Barta's bound for the XXZ model on a 16-site fragment of the simple cubic lattice

For 16 spins 1/2, H = Σ (SᵢˣSⱼˣ + SᵢʸSⱼʸ + 0.5 SᵢᶻSⱼᶻ) over 22 bonds: 1–2, 1–7, 2–3, 2–9, 3–4, 3–10, 4–11, 5–6, 6–7, 6–13, 7–8, 7–9, 7–14, 8–10, 8–15, 9–10, 10–11, 10–16, 11–12, 13–14, 14–15, 15–16. Bound the lowest energy E with total Sᶻ = 0, and the step from E to the lowest energy with Sᶻ = 1.

Bounds are rounded outwards (lower ones down, upper ones up) unless marked “about”, and the stars' minima are rounded down. Errors and the step's range come from the printed bounds.

Rotating the sublattice {1,3,6,8,9,11,14,16} by π about z (Marshall) makes every exchange element −1/2, so E ≥ min Hψ/ψ for any ψ > 0 on the 12,870 configurations with 8 spins down. If a counts antiparallel bonds, ψ = 1 has Hψ/ψ = 2.75 − 0.75a. As a is at most 22 and averages 22×2×8×8/(16×15) = 176/15, −13.75 ≤ E ≤ −6.050.

Take ψ = tᵃ with t = 1.2. Exchanging an antiparallel bond's spins adds −½t^(the change in a) to the diagonal energy. The worst configuration at each a:
a | configurations | down spins of the worst | Hψ/ψ
22 | 2 | {2,4,5,7,10,12,13,15} | −2.75 − ½(2t⁻² + 6t⁻³ + 4t⁻⁴ + 2t⁻⁵ + 8t⁻⁶) ≥ −7.887
20 | 4 | {2,4,5,7,10,11,13,15} | −2.25 − ½(t² + t⁻¹ + t⁻² + 5t⁻³ + 7t⁻⁴ + t⁻⁵ + 4t⁻⁶) ≥ −7.740
19 | 24 | {2,3,5,7,10,11,13,15} | −2 − ½(t + 1 + 3t⁻¹ + 4t⁻² + 3t⁻³ + 2t⁻⁴ + t⁻⁵ + 4t⁻⁶) ≥ −7.960
18 | 64 | {1,3,5,8,9,11,13,15} | −1.75 − ½(t + 3 + 3t⁻¹ + 3t⁻² + 3t⁻³ + 5t⁻⁴) ≥ −8.216
17 | 132 | {1,4,5,9,10,12,13,15} | −1.5 − ½(t² + t + 2 + 4t⁻¹ + 5t⁻² + 3t⁻³ + t⁻⁴) ≥ −8.332
16 | 340 | {1,3,5,9,10,11,13,15} | −1.25 − ½(2t² + 2t + 2 + 4t⁻¹ + 4t⁻² + 2t⁻³) ≥ −8.525
15 | 728 | {1,4,5,9,10,11,13,15} | −1 − ½(2t² + 2t + 4 + 4t⁻¹ + 2t⁻² + t⁻³) ≥ −8.291
14 | 1326 | {1,3,5,8,10,11,13,15} | −0.75 − ½(2t⁴ + 2t + 4 + 6t⁻¹) ≥ −8.524
13 | 1888 | {2,4,6,7,8,9,12,15} | −0.5 − ½(2t⁴ + t² + 3t + 4 + 3t⁻¹) ≥ −8.344
12 | 2334 | {1,3,4,6,7,8,12,15} | −0.25 − ½(2t⁴ + 2t² + 4t + 4) ≥ −8.164
11 | 2336 | {2,3,5,9,10,11,13,14} | −½(2t⁴ + 2t³ + 2t² + 2t + 2 + t⁻¹) ≥ −7.859
10 | 1844 | {1,4,5,7,8,11,14,15} | 0.25 − ½(2t⁴ + 4t³ + 2t² + 2) ≥ −7.720
9 | 1028 | {4…11} | 0.5 − ½(3t⁴ + 3t³ + 2t² + t) ≥ −7.243
8 | 538 | {5…12} | 0.75 − ½(4t⁴ + 4t³) ≥ −6.854
7 | 192 | {1,4,6,7,11,12,13,14} | 1 − ½(t⁶ + 3t⁴ + 2t³ + t²) ≥ −6.052
6 | 76 | {1,2,6,7,9,12,13,14} | 1.25 − ½(2t⁶ + 2t⁴ + 2t²) ≥ −5.250
5 | 8 | {2,3,4,5,9,10,11,12} | 1.5 − ½(t⁶ + t⁴ + 2t³ + t²) ≥ −3.478
4 | 6 | {1,2,5,6,7,9,13,14} | 1.75 − ½(2t⁶ + 2t⁴) ≥ −3.310
So E ≥ −8.525. Raising t worsens the row a = 14, and lowering it a = 16. Numerically, those values of a hold 18% and 13% of the true state's weight.

For comparison, a star of d bonds with Sᶻ = m has its lowest level at −Δ/4 − ½√((d+1)²/4 + (Δ² − 1)m²) if |m| ≤ (d − 1)/2, where Δ = 0.5 is the zz coupling. Its polarized states, at Δd/4, lie higher. H is the sum of the stars of 2 and 3 bonds around {1,3,6,8,9,11,14,16}, with the minima −0.125 − ½√(1.5² − 0.75×0.5²) and −0.125 − 4/4, so E ≥ −2×0.844 − 6×1.125 = −8.438.

The eigenvector certifies −7.25298 ≤ E ≤ −7.25297. Barta's and Rayleigh's bounds, each optimized, with parameters counted after symmetry and errors relative to that upper end:
  tᵃ (1 parameter): −8.525 (18%) and −6.974 (3.8%)
  a factor per bond (11 parameters, 0.1 s): −7.959 (9.7%) and −7.122 (1.8%)
  + pairs at distance 2 (29 parameters, 0.3 s): −7.669 (5.7%) and −7.206 (0.65%)
  + all pairs (56 parameters, 1 s): −7.532 (3.8%) and −7.232 (0.29%)
Rayleigh's best t is about 1.268, and at its unrounded value Barta's bound is about −9.1.

With 7 spins down, such functions give [−7.411, −7.087]. So by them alone the step lies between −7.411 + 7.232 = −0.179 and −7.087 + 7.532 = 0.445, which doesn't even show its sign. That sector's eigenvector certifies [−7.10445, −7.10444], and the two eigenvectors narrow the difference to [0.14852, 0.14854].